Rotational levels of ⁴⁰Ca³⁵Cl⁺ up to J = 80

For the ¹Σ⁺ state of ⁴⁰Ca³⁵Cl⁺, let ρ = r/(2.36 Å) > 0 be the scaled bond length and z = 1 − 1/ρ. At rotational quantum number J, in cm⁻¹,

H_J = 0.1623(−d²/dρ² + J(J + 1)/ρ²) + V, V = 302900z² − 296000z³ − 378000z⁴ + 539000z⁵ + 15000000z⁶.

The constant B = 0.1623 belongs to the reduced mass 18.65 u. V was fitted to CCSD(T)/def2-TZVPP energies from 2.10 to 2.67 Å (rms error 1 cm⁻¹ about its unrounded minimum) and made to keep a single well outside that range; the rounded numbers define H_J.

Bound the lowest eigenvalue E(J) for J ≤ 80, and the rotational constant B₀ = 0.1623⟨1/ρ²⟩ of the J = 0 state. All claims are about this model, not about experiment.

Bounds, including the coefficients of linear ones, the range of B₀'s percentage change and any figure marked "at least", are rounded outwards (lower ones down, upper ones up). Gaps and percentages come from the printed numbers.

By Sturm's theorem V ≥ 256180z² for all z < 1. The right side is Kratzer's potential, 256180/ρ² − 512360/ρ + 256180. Its 1/ρ² term joins the centrifugal one, leaving a Coulomb problem at any J. With g = 256180/0.1623 = 1578435.00 and n = ½ + √(g + (J + ½)²),

E(J) ≥ 256180·(1 − g/n²).

At J = 0, n = 1256.857929 and E ≥ 203.8; at J = 80, n = 1259.434171 and E ≥ 1249.9. The curve 257000(z − 0.0004)² − 1, also under V and with its own g = 1583487.37, gives a lower bound β on the next level when n is raised by 1.

Trial functions ρ^p exp(−bρ) have rational moments. For J = 0 take p = 1364.7 and b = 1363, so that (2729.4 − k)⟨zᵏ⁺¹⟩ = (3.4 − 2k)⟨zᵏ⟩ + k⟨zᵏ⁻¹⟩ and ⟨z⟩ = 0.00125, ⟨z²⟩ = 0.0003671544, ⟨z³⟩ = 8.327×10⁻⁷, ⟨z⁴⟩ = 4.032×10⁻⁷, ⟨z⁵⟩ = 5.42×10⁻¹⁰ and ⟨z⁶⟩ = 7.39×10⁻¹⁰. The kinetic energy is 0.1623·1363²/2728.4 = 110.5102 and ⟨V⟩ = 111.2111 − 0.2465 − 0.1524 + 0.0003 + 0.0111. The sum ε, rounded up below, is an upper bound, and with the variance σ² Temple's lower bound is ε − σ²/(β − ε).

J | Kratzer's bound | p | b | ε | σ² | β | Temple's bound
0 | 203.8 | 1364.7 | 1363 | 221.334 | 25.5 | 610.1 | 221.268
20 | 271.8 | 1362 | 1360 | 289.337 | 26.2 | 678 | 289.269
40 | 469.4 | 1362.9 | 1360 | 486.694 | 25.7 | 874.8 | 486.627
60 | 795.7 | 1361.4 | 1357 | 812.896 | 25.8 | 1200.2 | 812.829
80 | 1249.9 | 1359.5 | 1353 | 1267.098 | 26.0 | 1653 | 1267.030

At J = 80 the gap between the bounds, relative to the rotational energy 1046, is 1.6% with Kratzer's curve (200 ms) and 0.0065% with Temple's (80 ms, given β). Mixing in the powers ρ^(p−2) to ρ^(p+2) gives [1267.077795, 1267.077809], or 1.3×10⁻⁶% (4 ms, given β, p and b), and with ρ^(p−4) to ρ^(p+4) the gap is 9.6×10⁻⁸% (7 ms). Those nine functions give 221.314305 ≤ E(0) ≤ 221.314306, 289.317001 ≤ E(20) ≤ 289.317002, 486.674332 ≤ E(40) ≤ 486.674333, 812.876143 ≤ E(60) ≤ 812.876144 and 1267.077807 ≤ E(80) ≤ 1267.077808.

H_J is linear in λ = J(J + 1), so E is a minimum of linear functions and concave in λ. It lies above the chord from λ = 0 to 6480, and below the line given by the J = 0 trial function, whose ⟨1/ρ²⟩ is 2726²/(2729.4·2728.4). For all 81 values of J at once,

221.314 + 0.161383λ ≤ E(J) ≤ 221.334 + 0.161956λ.

At J = 40 (λ = 1640) this reads 485.98212 ≤ E ≤ 486.94184. The chord loses 0.69 there, against 17 for Kratzer's curve.

B₀ is the slope at λ = 0, so it lies between the slopes of the chords on either side. The operator is just as well defined for the unphysical λ = ±¼. Thirteen functions give E ≥ 221.2738181067 at λ = −¼, E ≤ 221.3143050554 at 0 and E ≥ 221.3547919930 at ¼, so 0.161947750 ≤ B₀ ≤ 0.161947795. Zero-point motion thus changes the rotational constant of ⁴⁰Ca³⁵Cl⁺ by −0.2171% to −0.2170%. Dunham's first-order estimate, with ω = 2√(0.1623·302900) and a₁ = −296000/302900 − 2, is B + 3B²(1 + a₁)/ω = 0.161947650, too low by at least 1.0×10⁻⁷.

Concavity also makes the rigid rotor E(0) + B₀λ an upper bound. Its certified excess, beside the usual centrifugal estimate (0.1623²/302900)λ², is:

J | excess | estimate
20 | [0.015358, 0.015379] | 0.0153404
40 | [0.234282, 0.234358] | 0.233897
60 | [1.16692, 1.16710] | 1.16493
80 | [3.65791, 3.65822] | 3.65164

At J = 80 the estimate is too low by at least 0.0062.

Gaps and ratios use the printed bounds unless stated. Intermediate decimals and uncertified values are each rounded from full precision.